Error bounds on the dipole moment μ_y of HBCl⁻

HBCl⁻ lies in the yz plane, with z pointing from B to Cl and H on the +y side. It has B–H = 1.27 Å, B–Cl = 1.96 Å and ∠HBCl = 97°. Ĥ is the Coulomb Hamiltonian of 12 electrons (12 more are frozen) in 9 orbitals: 6a′² 7a′² 8a′² 2a″² 9a′² 10a′² of Hartree–Fock (RHF) in aug-cc-pVDZ, and the 3 virtual combinations closest to the STO-3G space. Its rounded integrals define a finite-basis problem, not the continuum one. Energies are in mEh, with totals counted from E(RHF) = −484.723 Eh. The Fock levels are 6a′ −862 (92% on Cl), 7a′ −432 (42% on B), 8a′ −284 (68% on Cl), 2a″ −254 (96% on Cl), 9a′ −234 (75% on Cl), 10a′ −64 (83% on B), 3a″ 421 (96% on B), 11a′ 577 (77% on B) and 12a′ 814 (58% on B). Percentages are uncertified weights of orbitals on atoms and, below, of vectors in excitations i → a of the RHF determinant (only the largest are listed).

ψ is the lowest of 1316 ¹A′ states (in Cs), and A is the dipole moment μ_y, Σqy over all charges q, about the centre of nuclear charge (in D). Operators are projected on these states. Atomic orbitals are the valence STO-3G functions, projected on the active orbitals and Löwdin-orthogonalized. Enclose ⟨A⟩ in ψ from the means E, a and standard deviations σ, Δ of Ĥ, A in trial states φ: configuration interaction truncated by excitation rank. A sharp floor under the second level may be used. Bounds are rounded outwards. Widths are taken from the printed bounds; other table entries, intermediate steps and diagnostics use unrounded values.

As an exception, ratios quoted in the text come from the printed numbers. Bounds on sin θ and the margin after ± are rounded up, and the worst-case cos θ down.

The one-electron matrix of A has the rounded eigenvalues −6.31, −2.18, −1.73, 0.24, 0.25, 0.27, 0.33, 2.69, 3.43, and the frozen electrons add 3.16. Filling the unrounded ones from either end with 6 pairs gives A₋ = −15.8 ≤ A ≤ A₊ = 17.6. Shell by shell, RHF gives 3.157 (frozen electrons) + 2×0.216 (6a′) − 2×1.869 (7a′) − 2×0.818 (8a′) + 2×0.238 (2a″) − 2×0.357 (9a′) + 2×1.957 (10a′) ≈ 1.89. The determinant's Δ² = 2×1.91² (10a′ → 12a′) + 2×1.63² (8a′ → 12a′) + 2×0.921² (7a′ → 12a′) + 2×0.915² (9a′ → 12a′) + 2×0.530² (10a′ → 11a′) + … ≈ 4.08², and its σ² = 217² is 11% 7a′² → 12a′², 6.5% 7a′ 8a′ → 12a′² and 5.2% 7a′ 9a′ → 12a′². The second ¹A′ level (87% 10a′ → 11a′), rounded down, is β = 288. A verified Cholesky factorization of Ĥ − β plus a rank-one term proves that only ψ lies below it (this step needs the whole matrix, and is not timed below).

Write ψ = φ cos θ + χ sin θ, with χ ⊥ φ. Any admixture of levels above β adds to the spread of φ's energy, so (Temple, Eckart) tan θ ≤ σ/(β − E), which for CISD is 53.96/(288 + 37.2): at worst, sin θ = 0.1637 and cos θ = 0.9865. If B ⪰ 0 has mean b in φ, Cauchy–Schwarz gives ⟨B⟩ ≥ ⟨ψ|B|φ⟩²/b ≥ (b cos θ − Δ sin θ)²/b for a positive bracket (Weinhold). Here a = 1.84 and Δ = 3.838. For B = A + 15.8 the bracket is 17.64×0.9865 − 3.838×0.1637 = 16.77, so ⟨A⟩ ≥ −15.8 + 16.77²/17.64 ≈ 0.1. For B = 17.6 − A the bracket is 15.76×0.9865 − 3.838×0.1637 = 14.92, so ⟨A⟩ ≤ 17.6 − 14.92²/15.76 ≈ 3.5. Without Δ, the bound a ± (A₊ − A₋) sin θ = 1.84 ± 5.47 is 3.2 times as wide.

The same steps for each trial state, with the milliseconds taken to find it, give:
φ | dimension | ms | E | σ | a | Δ | sin θ ≤ | lower | upper
RHF | 1 | <0.1 | 0.0 | 217 | 1.89 | 4.08 | 0.602 | −8.1 | 11.2
CISD | 106 | 0.5 | −37.2 | 54.0 | 1.84 | 3.84 | 0.164 | 0.1 | 3.5
CISDT | 396 | 5 | −37.8 | 40.1 | 1.82 | 3.84 | 0.123 | 0.6 | 3.0
CISDTQ | 891 | 44 | −38.5 | 7.15 | 1.81 | 3.83 | 0.0219 | 1.63 | 1.99
CISDTQ5 | 1216 | 120 | −38.5 | 2.66 | 1.81 | 3.83 | 0.00814 | 1.75 | 1.88

The RHF value, 1.891, is first excluded by CISDTQ5, and that proves that correlation in this space lowers ⟨A⟩ by 0.01 to 0.15 D. ⟨A⟩ is positive, as CISD is the first to prove. The width at CISDTQ5 is 169% of 0.0767, the distance from RHF's 1.8910 to the uncertified true 1.8143.

Diagonalization (uncertified) gives E₀ = −38.47 and ⟨A⟩ = 1.814, and locates the slack. For some of the trial states, the table compares the bound on sin θ that an exact E₀ would allow with the true value, and then shows what the error χ is made of and how much it changes ⟨A⟩:
φ | E − E₀ | Eckart's √((E − E₀)/(β − E₀)) | true sin θ | χ | unsigned cosine of χ and (A − a)φ | linear term, sin 2θ ⟨χ, Aφ⟩ | ⟨A⟩ − a
CISD | 1.3 | 0.063 | 0.026 | 46% quadruples | 0.11 | −0.021 | −0.021
CISDT | 0.70 | 0.047 | 0.019 | 90% quadruples | 0.015 | −0.0022 | −0.0031
CISDTQ | 0.014 | 0.0066 | 0.0020 | 83% 5-fold excitations | 0.020 | −0.00030 | −0.00030
CISDTQ5 | 0.0019 | 0.0025 | 0.00073 | 98% 6-fold excitations | 0.00079 | 4.5×10⁻⁶ | 3.1×10⁻⁶

At CISDT, the bound on sin θ is 6.5 times the truth: it allows for an error only 326 above E₀, while the root-mean-square excitation is 2150. For CISDT, (A − a)φ is 93% singles and χ mainly quadruples, and taking the two as parallel overstates the linear term 67-fold.

With CISDTQ5's sin θ ≤ 0.00814, other observables are bounded too:
observable | range | RHF | a | Δ | lower | upper
valence population of H, the number of electrons in its atomic orbital | [0, 2] | 1.17 | 1.163 | 0.632 | 1.152 | 1.174
inverse-distance sum at H, Σ1/r over the active electrons, with r measured from the H nucleus (in a₀⁻¹) | [2.95, 6.11] | 4.113 | 4.120 | 0.491 | 4.111 | 4.129

Varying B–Cl, with new orbitals, CISDTQ5 gives:
B–Cl | β − E | σ | sin θ ≤ | range | a | Δ | lower | upper
1.70 Å | 395 | 2.45 | 0.00621 | [−15.7, 17.9] | 2.055 | 3.80 | 2.007 | 2.103
1.96 Å | 326 | 2.66 | 0.00814 | [−15.8, 17.6] | 1.81 | 3.83 | 1.75 | 1.88
2.30 Å | 239 | 2.21 | 0.00924 | [−15.9, 17.4] | 1.61 | 3.87 | 1.54 | 1.69
2.60 Å | 201 | 1.45 | 0.00719 | [−16, 17.2] | 1.52 | 3.91 | 1.46 | 1.59
3.10 Å | 178 | 0.532 | 0.00299 | [−15.9, 17.2] | 1.486 | 3.94 | 1.462 | 1.510

So ⟨A⟩ falls at each step up to 2.30 Å.